Two equal rooms joined by one door

The hard box 0 < x < 24, 0 < y < 10 has a thin hard wall at x = 12, open for 3 < y < 6. Bound the lowest levels of the continuum −∇².

Bounds, including those on the lowest level's shift, are rounded outwards (lower ones down, upper ones up). Gaps and the shift come from the printed numbers.

Without the wall, the first levels are 169π²/14400 = 0.1158 and 61π²/3600 = 0.16723496. With the door shut, the first is 61π²/3600 = 0.16723496. At energy E, the mode sin qy with q = mπ/10 has κ = √(q² − E), and with unit value at the wall and zero at both ends, its slope drops there by D = 2κ coth 12κ.

Weinstein's method lowers the levels by relaxing ψ = 0 on the wall to the single condition ∫gψ dy = 0. Take g = 1 on (0, 2.75), 5 on (2.75, 3), 6 on (6, 6.25) and 1 on (6.25, 10), so that G = ∫g sin qy dy = [1 + 4 cos(11q/4) − 5 cos(3q) + 6 cos(6q) − 5 cos(25q/4) − cos(10q)]/q. At E = 0.156:

m | κ | D | G | G²/D ≤
1 | 0.239382i | −1.7366 | 5.4691 | −17.22
2 | 0.48866 | 0.9773 | −0.635 | 0.42
3 | 0.8557 | 1.7114 | 3.7979 | 8.43
4 | 1.193 | 2.386 | 1.667 | 1.17
5 | 1.5203 | 3.041 | −0.580 | 0.12
6 | 1.843 | 3.686 | −2.075 | 1.17
7 | 2.1634 | 4.327 | 1.853 | 0.80
8 | 2.482 | 4.964 | 0.731 | 0.11
9 | 2.7997 | 5.599 | 0.525 | 0.05
10 | 3.1167 | 6.233 | 1.476 | 0.35

The later terms add at most 3.21, for a total of at most −1.39. A negative total means that the constraint removes the one level below E, so λ₁ ≥ 0.156. From above, let ψ solve −∇²ψ = Eψ in each room. Across the door it is piecewise linear, with 0 at the ends and 4 at 3.5, 6 at 4.5 and 5 at 5.5. Its transform is F = [−8 sin(3q) + 6 sin(7q/2) + 3 sin(9q/2) + 9 sin(11q/2) − 10 sin(6q)]/q². At E = 0.16:

m | κ | D | F | F²D ≤
1 | 0.247596i | −2.877 | 12.317 | −436.4
2 | 0.48455 | 0.9691 | 3.215 | 10.1
3 | 0.8534 | 1.707 | −9.260 | 146.4
4 | 1.1913 | 2.383 | −4.425 | 46.7
5 | 1.519 | 3.038 | 4.962 | 74.8
6 | 1.842 | 3.684 | 3.156 | 36.7
7 | 2.1624 | 4.325 | −1.628 | 11.5
8 | 2.481 | 4.962 | −0.673 | 2.3
9 | 2.799 | 5.598 | 0.274 | 0.5
10 | 3.116 | 6.232 | −1.216 | 9.3

The later terms add at most 58.8, for a total of at most −39.3. This has the sign of ∫|∇ψ|² − Eψ², so λ₁ ≤ 0.16. With several functions of each kind the sums become matrices, whose negative eigenvalues count the levels. The first row below starts afresh, with a constant g on each piece of wall and a single hat function in each door, and later rows subdivide these, most finely near the wall's tips. Levels that the first row already fixes to within 0.05% are left out.

functions g, ψ | λ₁ | λ₃ | λ₅ | λ₁'s gap/shift | time
2, 1 | 0.1513 to 0.1611 | 0.311 to 0.347 | 0.4601 to 0.4628 | 113% | 0.1 s
8, 5 | 0.15810 to 0.15897 | 0.3351 to 0.3385 | 0.4616 to 0.4620 | 10% | 0.1 s
16, 11 | 0.15845 to 0.15866 | 0.3364 to 0.3373 | 0.4618 to 0.4619 | 2.4% | 0.2 s
31, 23 | 0.158546 to 0.158565 | 0.3368 to 0.3370 | 0.4618 to 0.4619 | 0.22% | 0.3 s

The shift of λ₁ from the shut room is 0.008669 to 0.008689, and the table divides by the first. This shift is also the splitting from the lowest odd state, since that ignores the door.